9 to 44 fermions held together by a power-law potential in two dimensions

N identical fermions move in the two-dimensional continuum at zero total momentum, with H = Σpᵢ²/2m + Σv(rᵢⱼ) over all pairs and v(r) = r^(3/2). Units are ħ = m = 1. They have three spin states. Bound the bottom E of the spectrum when these hold 3 + 3 + 3, 4 + 4 + 4, 10 + 10 + 10 or 15 + 15 + 14 particles.

Bounds are rounded outwards (lower ones down, upper ones up), with each boson energy in the summary rounded up. Gaps come from the printed numbers.

Pairs. At zero total momentum H is the sum over pairs of ap² + v with a = 2/N (Hall–Post), so an even pair is above that operator's lowest even level, and an odd pair above its lowest odd one. Even pairs outnumber odd ones by at most Σ(column − row) over the Young diagram whose columns are the spin populations.
Stars. H is also half the sum, over each choice of a central particle, of the others moving independently around it in ap² + v with a = 1/(N − 1) (Lévy-Leblond). They must fill its levels by Pauli's rule. Let Fₙ be the sum of the lowest n states; labels such as 1p count the levels within a partial wave. A spin state with n particles then contributes [(N − n)Fₙ + nFₙ₋₁]/2.
Upper bounds come from determinants of oscillator orbitals, the lowest being exp(−r²/2s), filled in the order x, y, xx, xy, …. With Q quanta, their internal kinetic energy is (Q + (N − 1))/2s, and their potential energy is a sum of Talmi integrals Iₖ, the means of v in the densities r²ᵏ exp(−r²/2s). As v is concave in r², any tangent α + λr² lies above it, and that solvable problem bounds E from the same side (envelope theory).

N = 3 + 3 + 3. At a = 2/9 the even and odd levels are at least 0.989 and 1.833. The diagram gives 0, so at least 18 of the 36 pairs are odd, and E ≥ 18 × 0.989 + 18 × 1.833 ≥ 50.79. At a = 1/8 the lowest states are at or above 0.772 (1s) and 1.432 (1p ×2), so E ≥ 9 F₃ + 4.5 F₂ = 9 × 3.636 + 4.5 × 2.204 ≥ 42.64. The determinant has Q = 6 and ⟨H⟩ = 7/s + 15I₀ + 15I₁ + 6I₂. At s = 0.281, I₀, I₁, … ≈ 0.596551, 1.04396, 1.43545, so ⟨H⟩ ≈ 24.911 + 33.220 and E ≤ 58.14. The tangent at r = 0.973 has α ≈ 0.23994 and λ ≈ 0.76033, so E ≤ 36α + 14√(18λ) ≤ 60.44.

N = 4 + 4 + 4. At a = 1/6 the even and odd levels are at least 0.874 and 1.620. The diagram gives −6, so at least 36 of the 66 pairs are odd, and E ≥ 30 × 0.874 + 36 × 1.620 ≥ 84.5. At a = 1/11 the lowest states are at or above 0.674 (1s), 1.250 (1p ×2) and 1.747 (2s), so E ≥ 12 F₄ + 6 F₃ = 12 × 4.921 + 6 × 3.174 ≥ 78.0. The determinant has Q = 12 and ⟨H⟩ = 11.5/s + (1467/64)I₀ + (465/16)I₁ + (129/32)I₂ + (81/16)I₃ + (315/64)I₄. At s = 0.245, I₀, I₁, … ≈ 0.53826, 0.94196, 1.2952, 1.6190, 1.9225, so ⟨H⟩ ≈ 46.94 + 62.59 and E ≤ 109.6. The tangent at r = 0.993 has α ≈ 0.2474 and λ ≈ 0.7526, so E ≤ 66α + 23√(24λ) ≤ 114.1.

N = 10 + 10 + 10. At a = 1/15 the even and odd levels are at least 0.590 and 1.094. The diagram gives −105, so at least 270 of the 435 pairs are odd, and E ≥ 165 × 0.590 + 270 × 1.094 ≥ 392.7. At a = 1/29 the lowest states are at or above 0.445 (1s), 0.825 (1p ×2), 1.153 (2s), 1.177 (1d ×2), 1.483 (2p ×2) and 1.513 (1f ×2), so E ≥ 30 F₁₀ + 15 F₉ = 30 × 11.594 + 15 × 10.081 ≥ 499.0. The determinant has Q = 60 and ⟨H⟩ ≈ 44.5/s + 1583.7 s^(3/4). At s = 0.153, ⟨H⟩ ≈ 290.85 + 387.43 and E ≤ 678.3. The tangent at r = 0.951 has α ≈ 0.2319 and λ ≈ 0.7691, so E ≤ 435α + 89√(60λ) ≤ 705.5.

N = 15 + 15 + 14. At a = 1/22 the even and odd levels are at least 0.5010 and 0.9287. The diagram gives −258, so at least 602 of the 946 pairs are odd, and E ≥ 344 × 0.5010 + 602 × 0.9287 ≥ 731.4. At a = 1/43 the lowest states are at or above 0.3759 (1s), 0.6969 (1p ×2), 0.9741 (2s), 0.9948 (1d ×2), 1.2529 (2p ×2), 1.2785 (1f ×2), 1.5111 (3s), 1.5247 (2d ×2) and 1.5521 (1g ×2), so E ≥ 29 F₁₅ + 30 F₁₄ + 7 F₁₃ = 29 × 17.4609 + 30 × 15.9088 + 7 × 14.3567 ≥ 1084.1. The determinant has Q = 116 and ⟨H⟩ ≈ 79.5/s + 3958 s^(3/4). At s = 0.126, ⟨H⟩ ≈ 631.0 + 837.1 and E ≤ 1468.1. The tangent at r = 0.949 has α ≈ 0.2311 and λ ≈ 0.7699, so E ≤ 946α + 159√(88λ) ≤ 1527.4.

Summary. The first bound puts every pair in the even level. The gap is between the best lower bound and the upper one, relative to the trial state's kinetic energy.
N | no Pauli rule | parity | stars | upper bound | gap
3 + 3 + 3 | 35.60 | 50.79 | 42.64 | 58.14 | 30% (parity)
4 + 4 + 4 | 57.6 | 84.5 | 78.0 | 109.6 | 53% (parity)
10 + 10 + 10 | 256.6 | 392.7 | 499.0 | 678.3 | 62% (stars)
15 + 15 + 14 | 473.9 | 731.4 | 1084.1 | 1468.1 | 61% (stars)
Subtracting the energy of a Gaussian state of as many bosons proves that antisymmetry costs at least 50.79 − 35.65 = 15.14 for N = 9, 84.5 − 57.8 = 26.7 for N = 12, 499.0 − 257.1 = 241.9 for N = 30 and 1084.1 − 474.5 = 609.6 for N = 44.